Si–H stretches of fluoro(vinyl)silane with 4 quanta

In fluoro(vinyl)silane (SMILES C=C[SiH2]F), with the dihedral F–Si–C–C near 115°, take 2 Si–H bonds that share their Si atom, namely those of the SiH₂ group, and no other motion. With Δrᵢ a bond's extension and Morse parameters a = 1.47 Å⁻¹, let xᵢ = aᵢΔrᵢ ∈ ℝ, pᵢ = −i∂/∂xᵢ and yᵢ = 1 − exp(−xᵢ). Masses, angles and B3LYP/def2-SVP force constants, rounded, give in cm⁻¹

H = 37.4(p₁² + p₂²) − 0.95p₁p₂ + 33800y₁² + 33700y₂² + 690y₁y₂.

With eigenvalues E₀ ≤ E₁ ≤ … counted by multiplicity, enclose the cluster E₁₀ to E₁₄, in which the bonds share 4 quanta. All claims are about this model, not about experiment.

Bounds, including derived ones and the highest Ritz value, are rounded outwards (lower ones down, upper ones up), and the fraction paid for each cross term is rounded up. Percentages come from the printed numbers.

Uncoupled, the Morse levels are 2248.662(v + ½) − 37.4(v + ½)² for bond 1 and 2245.333(v + ½) − 37.4(v + ½)² for bond 2. In products of those states the cluster's diagonal energies are 10476.7 for |40⟩; 10700.0 for |31⟩; 10772.3 for |22⟩; 10693.4 for |13⟩; 10463.3 for |04⟩. Moving one quantum gives elements such as ⟨40|H|31⟩ = −4.9 and ⟨31|H|22⟩ = −6.0; for harmonic bonds 1 and 2 with a single quantum it would be −0.475·30.04 + 345/30.04 = −2.8, where 30.04 is the geometric mean of √(33800/37.4) and √(33700/37.4). The eigenvalues of this block are the usual local-mode estimate, and are not bounds.

To count levels, pay for each cross term out of its two squares (2|ab| ≤ a² + b²). That leaves 0.987 of the pᵢ² terms and 0.989 of the yᵢ² terms, so H is at least a sum of Morse oscillators with levels 2221.677(v + ½) − 36.9138(v + ½)² for bond 1 and 2218.388(v + ½) − 36.9138(v + ½)² for bond 2. It gives E₁₀ ≥ 10336.8, which is 126 too low. But it has just 15 states with at most 4 quanta, and the lowest of the others, |05⟩, proves E₁₅ ≥ 12186.1.

That is 1412 above the highest Ritz value in those 15 products, 10773.82, so Temple's inequality, with that Ritz vector's variance, gives E₁₄ ≥ 10770.06. For the other levels it would divide by spacings inside the cluster. Lehmann's method needs only the outer gap: if (H − λ)(H − 12186.1) is negative on a j-dimensional space, then E_(15−j) > λ. The table gives the distance between Lehmann's and Ritz's bounds before rounding (but with their floating-point margins), for three levels and for the widest in the cluster, which is also given relative to the cluster's spread of 310.

quanta in the basis | functions | E₀ | E₁₀ | E₁₄ | widest | widest/spread | time
≤ 4 | 15 | 1.8×10⁻⁵ | 1.7 | 3.7 | 3.7 | 1.2% | 20 ms
≤ 6 | 28 | 2.3×10⁻⁷ | 0.23 | 0.45 | 0.45 | 0.15% | 20 ms
≤ 8 | 45 | 9.5×10⁻⁸ | 0.0041 | 0.0057 | 0.0063 | 0.0020% | 40 ms
≤ 10 | 66 | 1.1×10⁻⁷ | 0.00012 | 0.00011 | 0.00013 | 4.2×10⁻⁵% | 60 ms

The best enclosures are 2228.34226 ≤ E₀ ≤ 2228.34227 and the following. The last column is the Ritz state's weight on products with all quanta in one bond, uncertified.

level | enclosure | block's eigenvalue | which is | weight
E₁₀ | [10462.5127, 10462.5129] | 10463.246 | too high | 1.00
E₁₁ | [10475.8249, 10475.8252] | 10476.559 | too high | 1.00
E₁₂ | [10692.2358, 10692.2360] | 10692.952 | too high | 0.0005
E₁₃ | [10699.0118, 10699.0120] | 10699.727 | too high | 0.0005
E₁₄ | [10772.4949, 10772.4951] | 10773.199 | too high | 7×10⁻⁷

The same calculation encloses the lower clusters. The lowest 2 levels of a cluster span [6.2547, 6.2548] with 1 quantum, [6.6632, 6.6633] with 2, [9.9810, 9.9811] with 3 and [13.312, 13.313] with 4. So for these Si–H bonds the span provably grows from 1 to 4 quanta.

Gaps and ratios use the printed bounds unless stated. Intermediate decimals and uncertified values are each rounded from full precision.